Concavity in a coupling for the quantum Fredrickson–Andersen model on an octahedron

The bonds ⟨ij⟩ are 1–2, 1–3, 1–4, 1–5, 2–3, 2–4, 2–6, 3–5, 3–6, 4–5, 4–6, 5–6. Each site is 0 or 1 (excited, at energy δ), and at least one is excited. A site flips with amplitude −g times its number of excited neighbours. Bound the lowest eigenvalue E(δ) over the whole range given, and at its midpoint the ground-state mean O of dH/dδ, which is the number of excited sites.
  (a) g = 1; −1 ≤ δ ≤ 5
  (b) g = 1; 1 ≤ δ ≤ 3
  (c) g = 1; 9 ≤ δ ≤ 15

Bounds are rounded outwards (lower ones down, upper ones up). Percentages come from the rounded numbers as printed.

(a) No off-diagonal element is positive, so by Perron–Frobenius some ground state is nonnegative and has every symmetry. Up to the site permutations (1 2 3 6 5 4), (1 6) and (1 2 6 5), the amplitudes (with their weights) are ψ₁ on 100000 (6), ψ₂ on 110000 (12), ψ₃ on 100001 (3), ψ₄ on 111000 (8), ψ₅ on 110010 (12), ψ₆ on 111100 (12), ψ₇ on 110011 (3), ψ₈ on 111110 (6), ψ₉ on 111111 (1). The weight w counts the configurations that share an amplitude. H is symmetric for the squared norm Σ wψ², and ⟨H⟩ = Σ wψ(Hψ)/Σ wψ². On the amplitudes, H acts as
  (Hψ)₁ = δψ₁ − 4ψ₂
  (Hψ)₂ = −2ψ₁ + 2δψ₂ − 4ψ₄ − 2ψ₅
  (Hψ)₃ = 2δψ₃ − 8ψ₅
  (Hψ)₄ = −6ψ₂ + 3δψ₄ − 6ψ₆
  (Hψ)₅ = −2ψ₂ − 2ψ₃ + 3δψ₅ − 6ψ₆ − 2ψ₇
  (Hψ)₆ = −4ψ₄ − 6ψ₅ + 4δψ₆ − 6ψ₈
  (Hψ)₇ = −8ψ₅ + 4δψ₇ − 8ψ₈
  (Hψ)₈ = −12ψ₆ − 4ψ₇ + 5δψ₈ − 4ψ₉
  (Hψ)₉ = −24ψ₈ + 6δψ₉

For any positive ψ, the lowest level is a weighted average of the entry-by-entry ratios Hψ/ψ, as the overlap of ψ with that nonnegative ground state shows. So the least ratio is a lower bound (Barta). Barta's bound at the two ends:
  at δ = −1, ψ = (1, 3, 4, 7, 9, 17, 20, 32, 53) gives Hψ = (−13, −54, −80, −141, −183, −342, −408, −656, −1086) and E ≥ −41/2 = −20.5
  at δ = 5, ψ = (57, 35, 24, 26, 22, 19, 18, 16, 14) gives Hψ = (145, 88, 64, 66, 62, 48, 56, 44, 36) and E ≥ 88/35 ≥ 2.51
A minimum of linear functions is concave, so in between E lies above the chord through these bounds: E ≥ −16.665 + 3.835δ.

The trial state (1, 3, 4, 5, 6, 8, 9, 11, 14) gives
  E ≤ [−72 − 1224 − 576 − 2640 − 5760 − 11712 − 3672 − 12408 − 3696 + (6 + 216 + 96 + 600 + 1296 + 3072 + 972 + 3630 + 1176)δ]/(6 + 108 + 48 + 200 + 432 + 768 + 243 + 726 + 196) = (−41760 + 11064δ)/2727,
so −8.995 ≤ E(2) ≤ −7.19. The midpoint's ground state is a trial state at both ends, so E(midpoint ± s) ≤ E(midpoint) ± sO. Thus (2.51 + 7.19)/3 ≤ O ≤ (−7.19 + 20.5)/3, or 3.233 ≤ O ≤ 4.437. Numerically (uncertified) E(2) ≈ −7.205 and O ≈ 4.007, so the range is 30% of |O|.

(b) Now
  (Hψ)₁ = δψ₁ − 4ψ₂
  (Hψ)₂ = −2ψ₁ + 2δψ₂ − 4ψ₄ − 2ψ₅
  (Hψ)₃ = 2δψ₃ − 8ψ₅
  (Hψ)₄ = −6ψ₂ + 3δψ₄ − 6ψ₆
  (Hψ)₅ = −2ψ₂ − 2ψ₃ + 3δψ₅ − 6ψ₆ − 2ψ₇
  (Hψ)₆ = −4ψ₄ − 6ψ₅ + 4δψ₆ − 6ψ₈
  (Hψ)₇ = −8ψ₅ + 4δψ₇ − 8ψ₈
  (Hψ)₈ = −12ψ₆ − 4ψ₇ + 5δψ₈ − 4ψ₉
  (Hψ)₉ = −24ψ₈ + 6δψ₉

Barta's bound at the two ends:
  at δ = 1, ψ = (3, 8, 12, 15, 19, 28, 33, 43, 60) gives Hψ = (−29, −88, −128, −171, −217, −320, −364, −493, −672) and E ≥ −493/43 ≥ −11.47
  at δ = 3, ψ = (15, 24, 30, 31, 35, 40, 43, 47, 53) gives Hψ = (−51, −80, −100, −105, −119, −136, −140, −159, −174) and E ≥ −17/5 = −3.4
The chord gives E ≥ −15.505 + 4.035δ.

The trial state (1, 3, 4, 5, 6, 8, 9, 11, 14) gives
  E ≤ [−72 − 1224 − 576 − 2640 − 5760 − 11712 − 3672 − 12408 − 3696 + (6 + 216 + 96 + 600 + 1296 + 3072 + 972 + 3630 + 1176)δ]/(6 + 108 + 48 + 200 + 432 + 768 + 243 + 726 + 196) = (−41760 + 11064δ)/2727,
so −7.435 ≤ E(2) ≤ −7.19. The ends then give (−3.4 + 7.19) ≤ O ≤ (−7.19 + 11.47), or 3.790 ≤ O ≤ 4.280. Numerically E(2) ≈ −7.205 and O ≈ 4.007, so the range is 12% of |O|.

(c) Now
  (Hψ)₁ = δψ₁ − 4ψ₂
  (Hψ)₂ = −2ψ₁ + 2δψ₂ − 4ψ₄ − 2ψ₅
  (Hψ)₃ = 2δψ₃ − 8ψ₅
  (Hψ)₄ = −6ψ₂ + 3δψ₄ − 6ψ₆
  (Hψ)₅ = −2ψ₂ − 2ψ₃ + 3δψ₅ − 6ψ₆ − 2ψ₇
  (Hψ)₆ = −4ψ₄ − 6ψ₅ + 4δψ₆ − 6ψ₈
  (Hψ)₇ = −8ψ₅ + 4δψ₇ − 8ψ₈
  (Hψ)₈ = −12ψ₆ − 4ψ₇ + 5δψ₈ − 4ψ₉
  (Hψ)₉ = −24ψ₈ + 6δψ₉

Barta's bound at the two ends:
  at δ = 9, ψ = (40, 10, 2, 4, 2, 2, 1, 1, 1) gives Hψ = (320, 80, 20, 36, 16, 38, 12, 13, 30) and E ≥ 8
  at δ = 15, ψ = (57, 8, 1, 2, 1, 1, 1, 1, 1) gives Hψ = (823, 116, 22, 36, 19, 40, 44, 55, 66) and E ≥ 823/57 ≥ 14.43
The chord gives E ≥ −1.639 + 1.071δ, with its left end kept and its slope rounded down.

The trial state (15, 3, 0, 1, 0, 0, 0, 0, 0) gives
  E ≤ [−1080 − 1224 − 144 + (1350 + 216 + 24)δ]/(1350 + 108 + 8) = (−2448 + 1590δ)/1466,
so 11.213 ≤ E(12) ≤ 11.35. The ends then give (14.43 − 11.35)/3 ≤ O ≤ (11.35 − 8)/3, or 1.026 ≤ O ≤ 1.117. Numerically E(12) ≈ 11.303 and O ≈ 1.064, so the range is 8.6% of |O|.